Weighted clusters for the mixed-spin (1/2, 1) Heisenberg model on the pendant-spin NbO net, J = (1, 0.6)

Spins 1/2 (A sites) and 1 (B sites) sit on the infinite NbO net with one extra site hanging from every site. Its 3D cell has six sites (A1 to A3, B1 to B3), and A2(−1,−1,0) is A2 shifted by (−1,−1,0) cells. Each cell's nine bonds form two symmetry classes:
class 1, J₁ = 1: A1–A2, A1–A2(−1,−1,0), A1–A3(−1,0,0), A1–A3(0,0,1), A2–A3, A2–A3(0,1,1) (making a connected net)
class 2, J₂ = 0.6: A1–B1, A2–B2, A3–B3 (to the pendant sites, making dimers)
H = Σ J Sᵢ·Sⱼ counts each bond once, with ħ = 1. Bound the ground-state energy per site, e.

Bounds are rounded outwards (lower ones down, upper ones up), and a tiny safety margin can shift even round values. Gaps and percentages come from the printed numbers.

Let c₁, c₂ be the means of ⟨S·S⟩ over each class. Then e = c₁ + 0.3 c₂. Adding angular momenta shows 3c₁ + c₂ ≥ −7/4 on a four-arm star (A1, A2, A3(−1,0,0), A3(0,0,1), B1) and 4c₁ + c₂ ≥ −2 on a five-arm star (A1, A2, A3(−1,0,0), A3(0,0,1), A2(−1,−1,0), B1). Multiplying by 0.2 and 0.1 and summing gives e ≥ −0.5500.

Any state bounds e from above. These repeat a unit along the given cell vectors, perhaps with commuting or disjoint gates on top, so that interval arithmetic can evaluate them on the infinite lattice.
optimized unit | repeated by | e ≤
twelve unentangled spins | (1,1,0) (1,0,1) (0,1,1) | −0.4 + 10⁻⁶
twelve spins with 18 commuting gates exp(−iθSᶻSᶻ), one a bond, in local axes | (1,1,0) (1,0,1) (0,1,1) | −0.4874
one 12-site cluster | (1,1,0) (1,0,1) (0,1,1) | −0.4670
one 12-site cluster joined by two 4-site gates | (1,1,0) (1,0,1) (0,1,1) | −0.4840

For Anderson's cluster bound, spread one cell's total couplings, 6 for c₁ and 1.8 for c₂, over the matching terms in a cluster, to make an operator W. Averaged over its symmetry copies, ⟨W⟩ = 6e in the ground state, so e ≥ λ/6 for its lowest eigenvalue λ. The weights can be tuned, and other terms added with weights that cancel over equivalent places, since neither changes that average. These are six of 38 clusters tried with tuned weights, each the best trade-off of bound and simplicity in its size range, except VI, picked as a weaker contrast:
I, A1 with four of its five neighbours: A1, A2(−1,−1,0), A3(−1,0,0), A3(0,0,1), B1
II, A1 with its five neighbours: A1, B1, A2, A3(−1,0,0), A3(0,0,1), A2(−1,−1,0)
III, a class-2 bond with its four neighbours and two further sites: A1, B1, A2(−1,−1,0), A2, A3(−1,0,0), A3(0,0,1), B3(−1,0,0), B3(0,0,1)
IV, A1 with its five neighbours and four further sites: A1, B1, A2, A3(−1,0,0), A3(0,0,1), A2(−1,−1,0), B2, B3(−1,0,0), B3(0,0,1), B2(−1,−1,0)
V, a class-2 bond with its four neighbours and six further sites: A1, B1, A2(−1,−1,0), A2, A3(−1,0,0), A3(0,0,1), B2(−1,−1,0), B2, B3(−1,0,0), B3(0,0,1), A3(−1,−1,0), A3(−1,0,1)
VI, a class-1 bond with its eight neighbours and two further sites: A1, A2, B1, B2, A1(1,1,0), A2(−1,−1,0), A1(−1,−1,0), A2(1,1,0), A3, A3(−1,0,0), A3(0,0,1), A3(0,1,1)

The table has certified lower bounds on e, with the number of free weights in brackets. The gap is from a row's best bound to the best trial state's energy, relative to that energy's magnitude, 0.4874.
cluster | sites | bonds by class | equal weights | tuned weights | added pair terms | added four-site terms | gap | seconds
I | 5 | 3+1 | −0.5605 | −0.5605 (1) | −0.5605 (2) | −0.5605 (3) | 15% | <0.1
II | 6 | 4+1 | −0.5346 | none free | none free | none free | 9.7% | <0.1
III | 8 | 4+3 | −0.5764 | −0.5344 (2) | −0.5342 (5) | −0.5342 (12) | 9.6% | 0.4
IV | 10 | 4+5 | −0.5651 | −0.5319 (1) | −0.5240 (2) | none free | 7.5% | 0.9
V | 12 | 6+5 | −0.5703 | −0.5291 (6) | −0.5151 (30) | not run | 5.7% | 21
VI | 12 | 9+2 | −0.6009 | −0.5329 (3) | −0.5276 (11) | −0.5276 (78) | 8.2% | 5
On V, tuned weights close 50% of the gap from −0.5703 and added pair terms 17%. The 10 sites of IV beat the 12 of VI by 0.0036.

Number the sites of IV from 1 to 10. Each row's terms share its weight evenly.
for | terms | equal weight | mean in a ground state of that W | tuned weight
c₁ | 1–3, 1–4, 1–5, 1–6 | 6 | −0.348 | 6
c₂ | 1–2 | 0.36 | −0.453 | 1.5
c₂ | 3–7, 4–8, 5–9, 6–10 | 1.44 | −0.790 | 0.3
Equal weights let c₂ be −0.790 on 3–7 but −0.453 on the equivalent 1–2. Tuning gives these two terms the weights 0.075 and 1.5, and both means become −0.674 in a mixture of the tuned W's lowest states. For total Sᶻ = 1/2, 3/2, 5/2, 7/2, 9/2, W's lowest levels are −3.1911, −3.1911, −3.1539, −3.1018, −3.0347, and no other sector goes below the least of them. With these rounded weights, interval Cholesky factorization proves W ≥ −3.1911, so e ≥ −0.5319.

That optimum still tells apart operators that the lattice makes equivalent. Added terms equalize the set below.
added terms | mean beforehand | weight
S·S on 1–7, 1–8, 1–9, 1–10 | 0.445 | −1.16
S·S on 2–3, 2–4, 2–5, 2–6 | 0.496 | 1.16
The three earlier weights are now 6, 1.59, 0.21. With this rounding, W ≥ −3.1439, so e ≥ −0.5240, a gain of 0.0079.

The best lower bound is the table's entry for V with added pair terms, whose certificate isn't printed. So −0.5151 ≤ e ≤ −0.4874, which is 0.0874 to 0.1151 below the unentangled state's −0.4. Quantum Monte Carlo on 1296 sites at temperature 1/20 gives an uncertified −0.4929 ± 0.0001, 80% of the way from the lower bound to the upper.
uncertified mean | optimum of cluster V | best trial state | difference × coefficient in e
c₁ | −0.3161 | −0.2860 | 0.0301
c₂ | −0.6631 | −0.6716 | −0.0026
The last column adds up to 0.0275, which differs from cluster V's gap of 0.0277 owing to rounding.

Retuning cluster IV, without added terms, at other values of J₂ gives these bounds, beside its uncertified means:
J₂ | e ≥ | c₁ | c₂
0 | −0.3751 | −0.38 | 0.02
0.2 | −0.4138 | −0.37 | −0.47
0.4 | −0.4680 | −0.35 | −0.60
0.8 | −0.6024 | −0.31 | −0.74
1 | −0.6787 | −0.28 | −0.79
1.4 | −0.8443 | −0.24 | −0.86
Used as a trial state at another J₂, the original ground state has energy e + (0.5 c₂)(J₂ − 0.6), which can't be below that row's bound. Since e ≤ −0.4874, J₂ = 1.4 gives c₂ ≥ (−0.8443 + 0.4874)/0.4 ≥ −0.893 and J₂ = 0 gives c₂ ≤ (−0.3751 + 0.4874)/(−0.3) ≤ −0.374.